Casimir bounds for spins 3/2 on a gyroelongated square pyramid

All 9 sites have spin s = 3/2. H = Σ J Sᵢ·Sⱼ over 20 bonds:
J = 1 on the path 1–2–…–8, 1–4, 1–5, 1–6, 1–9, 2–6, 2–7, 2–9, 3–7, 3–8, 3–9, 4–8, 4–9, 5–8
Bound E₀, the lowest of its 262,144 energies, by splitting H into solvable pieces.

Bounds are rounded outwards (lower ones down, upper ones up). Gaps, the slack and its shares come from the printed numbers.

If H is a sum of pieces, E₀ is at least the sum of their lowest eigenvalues. S(A) sums the spins on the sites A, so S(A)² = Σ s(s+1) + 2Σ Sᵢ·Sⱼ. Two such spins of sizes a and b, coupled to c (written a ⊗ b → c), have S(A)·S(B) = [c(c+1) − a(a+1) − b(b+1)]/2. Images are under the 8 symmetries generated by (2 4)(5 6)(7 8) and (1 2 3 4)(5 6 7 8).

Minimizing each bond, E₀ ≥ −20×(3/2)×(3/2 + 1) = −75. That would need S₁·S(2,4,5,6,9) = −5×3.75 = −18.75, below its minimum −12.75.

A star is a site with some of its neighbours. A linear program shares the couplings among stars:
  0.5 S₁·S(2,4,5,6,9) ≥ −0.5×(3/2)×(15/2 + 1) = −6.375; likewise S₂·S(1,3,6,7,9), S₃·S(2,4,7,8,9) and S₄·S(1,3,5,8,9)
  0.5 S₅·S(1,4,6,8) ≥ −0.5×(3/2)×(6 + 1) = −5.25; likewise S₆·S(1,2,5,7), S₇·S(2,3,6,8) and S₈·S(3,4,5,7)
  0.5 S₉·S(1,2,3,4) ≥ −0.5×(3/2)×(6 + 1) = −5.25
Pairs in several pieces get their full J: 2×0.5 = 1 on 1–2, 1–5, 1–9, 5–6 (and pairs equivalent by symmetry). So E₀ ≥ −4×6.375 − 4×5.25 − 5.25 = −51.75. No weights do better: ⟨Sᵢ·Sⱼ⟩ = −2.8125 on 1–2, 1–4, 2–3, 3–4; −2.25 on 1–5, 1–6, 2–6, 2–7, 3–7, 3–8, 4–5, 4–8; −2.625 on 1–9, 2–9, 3–9, 4–9; −3 on 5–6, 5–8, 6–7, 7–8 obeys all such inequalities at this energy. But it makes S(1,2,9)² = 11.25 + 2×(−2.8125 − 2×2.625) = −4.875, below its minimum 0.75.

Adding triangles:
  0.25 S₁·S(2,4) ≥ −0.25×(3/2)×(3 + 1) = −1.5; likewise S₂·S(1,3), S₃·S(2,4) and S₄·S(1,3)
  0.25 S(1,2,9)² ≥ 0.25×(1/2)×(3/2) = 0.1875; likewise S(1,4,9)², S(2,3,9)² and S(3,4,9)²
  0.5 S(1,5,6)² ≥ 0.5×(1/2)×(3/2) = 0.375; likewise S(2,6,7)², S(3,7,8)² and S(4,5,8)²
Pairs in several pieces get their full J: 0.5 + 2×0.25 = 1 on 1–2; 2×0.5 = 1 on 1–9 (and pairs equivalent by symmetry). Subtract the squares' s(s+1) terms, 9×3.75 = 33.75. So E₀ ≥ −4×1.5 + 4×0.1875 + 4×0.375 − 33.75 = −37.5. Bicliques such as S(1,3)·S(2,4,9) gain nothing.

S(A)², S(B)² and S(A)·S(B) commute, so mixed pieces are solvable too, bonded or not:
  (2/5) S₁·S(2,4,5,6,9) + (17/200) S(2,4,5,6,9)² is least at 3/2 ⊗ 7/2 → 2: (2/5)×(−27/4) + (17/200)×(63/4) = −1089/800 [4 images]
  (19/100) S₅·S(1,4,6,8) + (7/200) S(1,4,6,8)² is least at 3/2 ⊗ 4 → 5/2: (19/100)×(−15/2) + (7/200)×20 = −29/40 [4 images]
  −(9/50) S₅·S(2,3,7,9) + (13/200) S(2,3,7,9)² is least at 3/2 ⊗ 2 → 7/2: −(9/50)×3 + (13/200)×6 = −3/20 [4 images]
  −(29/100) S₉·S(5,6,7,8) + (41/200) S(5,6,7,8)² is least at 3/2 ⊗ 1 → 5/2: −(29/100)×(3/2) + (41/200)×2 = −1/40
  −(3/50) S₁·S(3,7,8) + (1/50) S(3,7,8)² is least at 3/2 ⊗ 3/2 → 3: −(3/50)×(9/4) + (1/50)×(15/4) = −3/50 [4 images]
  −(11/50) S₁·S₃ ≥ −(11/50)×(3/2)×(3/2) = −99/200; likewise S₂·S₄
  −(19/100) S₅·S₇ ≥ −(19/100)×(3/2)×(3/2) = −171/400; likewise S₆·S₈
Pairs in several pieces get their full J: 2×2/5 + 13/100 + 7/100 = 1 on 1–2; 2×17/100 − 2×3/50 − 11/50 = 0 on 1–3; 2/5 + 19/100 + 17/100 + 13/100 + 7/100 + 1/25 = 1 on 1–5; 17/100 + 7/100 − 3/50 − 9/50 = 0 on 1–7; 2/5 + 2×17/100 + 2×13/100 = 1 on 1–9; 41/100 + 2×19/100 + 17/100 + 1/25 = 1 on 5–6; 41/100 + 2×7/100 − 2×9/50 − 19/100 = 0 on 5–7; 2×17/100 + 13/100 − 9/50 − 29/100 = 0 on 5–9 (and pairs equivalent by symmetry). Subtract the squares' s(s+1) terms, (109/25)×(15/4) = 327/20. So E₀ ≥ −4×1089/800 − 4×29/40 − 4×3/20 − 1/40 − 4×3/50 − 2×99/200 − 2×171/400 − 327/20 = −5481/200.

Any state's mean energy bounds E₀ from above. A collinear state with 2, 4, 5, 7 down frustrates 1–6, 1–9, 2–7, 3–8, 3–9, 4–5 and gives −14×2.25 + 6×2.25 = −18. In a coupled state Sᵢ acts as gᵢS(A) (projection theorem), with g = 1 at first. Joining A to B adds the energy K times the product S(A)·S(B), where K = Σ J gᵢgⱼ over the bonds between them:
  Align S(1,3) to 3: g = 1/2.
  Align S(2,4) to 3: g = 1/2.
  Align S(5,7) to 3: g = 1/2.
  Align S(6,8) to 3: g = 1/2.
  S(5,7) with S(6,8), 3 ⊗ 3 → 1: product (2 − 12 − 12)/2 = −11, K = 4×1×(1/2)×(1/2) = 1, energy −11; g scales by 1/2 and 1/2.
  S(5,6,7,8) with S₉, 1 ⊗ 3/2 → 5/2: product (8.75 − 2 − 3.75)/2 = 1.5, K = 0, energy 0; g scales by (2 + 1.5)/8.75 = 2/5 and 3/5.
  S(1,3) with S(2,4), 3 ⊗ 3 → 2: product (6 − 12 − 12)/2 = −9, K = 4×1×(1/2)×(1/2) = 1, energy −9; g scales by 1/2 and 1/2.
  S(1,2,3,4) with S(5…9), 2 ⊗ 5/2 → 1/2: product (0.75 − 6 − 8.75)/2 = −7, K = 8×1×(1/10)×(1/4) + 4×1×(1/4)×(3/5) = 0.8, energy −5.6.
So E₀ ≤ −11 − 9 − 5.6 = −25.6, with S = 1/2.

method | certified E₀ | relative gap to −26.250
20 bonds | ≥ −75.000 | 186%
+ 159 stars | ≥ −51.750 | 97.1%
+ 12 triangles | ≥ −37.500 | 43%
+ 20 bicliques | ≥ −37.500 | 43%
21 pieces as above | ≥ −27.405 | 4.4%
best mixed pieces found (0.1 s) | ≥ −27.373 | 4.3%
SDP, ⟨O†O⟩ ≥ 0 for O linear in the spins (8 moments, <0.1 s) | ≥ −32.501 | 24%
SDP, O quadratic (113 moments, 0.2 s) | ≥ −26.911 | 2.5%
collinear | ≤ −18.000 | 31%
coupled | ≤ −25.600 | 2.5%
matrix-product state (80 multiplets kept, S = 1/2, 2 s) | ≤ −26.250 | 0

Uncertified ⟨Sᵢ·Sⱼ⟩, averaged over images, in the matrix-product state (coupled state in brackets): −2.16 (−2.25) on 1–2, −0.33 (−0.18) on 1–5, −1.07 (−1.05) on 1–9, −2.66 (−2.75) on 5–6. The last split's slack, −26.25 + 27.405 = 1.155, divides among its pieces by how far their means in that state (from unrounded correlations) exceed their minima:
piece | mean | minimum | share with images
−0.18 S₅·S(2,3,7,9) + 0.065 S(2,3,7,9)² | −0.064 | −0.15 | 30%
0.4 S₁·S(2,4,5,6,9) + 0.085 S(2,4,5,6,9)² | −1.288 | −1089/800 | 25%
0.19 S₅·S(1,4,6,8) + 0.035 S(1,4,6,8)² | −0.665 | −0.725 | 21%
−0.06 S₁·S(3,7,8) + 0.02 S(3,7,8)² | −0.033 | −0.06 | 9%
−0.22 S₁·S₃ | −0.459 | −0.495 | 6%
−0.19 S₅·S₇ | −0.397 | −0.4275 | 5%
−0.29 S₉·S(5,6,7,8) + 0.205 S(5,6,7,8)² | 0.014 | −0.025 | 3%
Rounding makes the shares total 99%.